A bulk donor with Rashba coupling, in a Zeeman field

In effective atomic units, H = ½p² + 0.2(σ_xp_y − σ_yp_x) − σ_z − 1/r, with Pauli matrices σ. Enclose E, the lowest level with J_z = L_z + σ_z/2 = −1/2 and odd parity in z, in the 3D continuum.

Bounds are rounded outwards (lower ones down, upper ones up). Gaps and percentages come from the printed numbers.

Without the attraction, H₀ has the lowest band ½p² − √((0.2p_y)² + (0.2p_x)² + 1²). At its minimum the spin lies along the field, and the energy is E₀ = −1.

Absorbing the coupling into a matrix gauge field costs at most (0.04 + 0.04)/2, so the diamagnetic inequality in z > 0 gives E ≥ −0.125 − 0.04 − 1 = −1.165. Giving 0.48p² to the attraction puts its lowest level in this sector, n = 2, at −0.125/0.96. Then the band of H₀ − 0.48p² starts at −1. Together, E ≥ −1.13021. From above, the trial function r e^(−λr) with nℓ, m, spin = 2p, 0, ↓ has ⟨H⟩ = 0.5λ² − 0.5λ + 1, and λ = 0.5 gives E ≤ 0.875.

To prove E ≥ ε, show that H − ε has no negative eigenvalue. For a share t of the kinetic energy, write H − ε = [t(p² + λ²)/2 − 1/r] + W. The bracket is diagonal in the Sturmians, which are Coulomb functions with the common exponent λ and ⟨1/r⟩ = 1. Its entries are tλn − 1, with n = radial nodes + ℓ + 1, so only the first few are negative. If W ≥ 0, then W ≥ WP(PWP)⁻¹PW for any projector P (Aronszajn), and with P on a few Sturmians that leaves a finite matrix. For one function φ, with w = ⟨s, Wφ⟩ on each Sturmian s, the determinant changes sign, so that one negative eigenvalue is lifted, if ⟨φ, Wφ⟩ + Σw²/(tλn − 1) < 0. Sturmians left out of a table have w = 0.

Take t = 0.9, λ = 0.4 and ε = −1.073. Then the band of H₀ − 0.45p² starts at −1. That is at least ε + tλ²/2 = −1.001, so W ≥ 0. For the single Sturmian φ with nℓ, m, spin = 2p, 0, ↓,
  Wφ = [0.08/r + 0.993 + 0.2(σ_xp_y − σ_yp_x) − σ_z]φ.
The table has each operator's element between s and φ at λ = 1. By scaling, w is their sum with the weights 0.993/0.4 = 2.4825, 0.2 and −1/0.4 = −2.5, plus 0.08 for s = φ.
s (nℓ, m, spin) | overlap | σ_xp_y − σ_yp_x | σ_z | w | tλn − 1 | w²/(tλn − 1)
2p, 0, ↓ | 2 | 0 | −2 | 10.05 | −0.28 | −360.7
3p, 0, ↓ | −1 | 0 | 1 | −4.983 | 0.08 | 310.4
3d, −1, ↑ | 0 | −√2 | 0 | −0.2828 | 0.08 | 0.9997
The last column and ⟨φ, Wφ⟩ = 10.05 add up to −39 < 0. That lifts the bracket's only negative entry, so E ≥ −1.073.

Now P takes all Sturmians with n ≤ N. The upper bound is Rayleigh–Ritz's in the same shells, with its own λ, and both are checked in interval arithmetic.
N | functions | λ | t | lower | upper | gap/binding | seconds, given λ
2 | 1 | 0.4 | 0.9 | −1.08 | 0.9 | 35 | 0.009
3 | 3 | 0.35 | 0.952 | −1.0584 | −1.05643 | 0.035 | 0.01
4 | 6 | 0.35 | 0.93 | −1.05714 | −1.056840 | 0.0053 | 0.009
6 | 15 | 0.4 | 0.71 | −1.0568932 | −1.05688374 | 1.7e-4 | 0.009
8 | 28 | 0.5 | 0.45 | −1.05688462 | −1.056884396 | 3.9e-6 | 0.01
11 | 55 | 0.5 | 0.45 | −1.0568844644 | −1.0568844620 | 4.2e-8 | 0.01
The binding energy obeys 0.0568844620 ≤ E₀ − E ≤ 0.0568844644, and relative gaps use its lower end. The earlier lower bounds fall short of the best upper one by 190% (diamagnetic inequality), 129% (shared kinetic energy) and 28% (one-function projection).

Keeping only the lowest angular momenta, at N = 6 and the same λ, with t searched afresh:
max ℓ | its weight in ψ at N = 11 (uncertified) | lower | upper
1 | 5.0e-4 | −1.07 | 0.9
2 | 0.99918 | −1.0649 | −1.05649
3 | 2.0e-4 | −1.056898 | −1.0568771
4 | 1.2e-4 | −1.056895 | −1.0568836

The best Ritz function's moments (uncertified), with the first trial's in brackets, are ⟨1/r⟩ ≈ 0.114 (0.250), ⟨r⟩ ≈ 10.3 (5.00), ⟨σ_xp_y − σ_yp_x⟩ ≈ −0.0137 (0) and ⟨σ_z⟩ ≈ 0.999 (−1.00).

Varying the Zeeman field:
Zeeman field | E₀ | binding at least | at most
0 | −0.02 | 0.139251 | 0.139253
0.5 | −0.5 | 0.058340 | 0.058341
1 | −1 | 0.056884 | 0.056885
2 | −2 | 0.056204 | 0.056206
4 | −4 | 0.055876 | 0.055877

The sector's lowest level of H + gσ_z is concave in g, and its slope is the mean ⟨σ_z⟩. So the chords between lower bounds at ±g and E ≤ −1.0568844620 enclose that mean.
g | lower at g | lower at −g | mean ≥ | ≤
0.3 | −0.7574921271 | −1.3565670002 | 0.99797 | 0.99895
0.03 | −1.0269275220 | −1.0868440261 | 0.998564 | 0.998653
0.003 | −1.0538886482 | −1.0598803067 | 0.998604 | 0.998615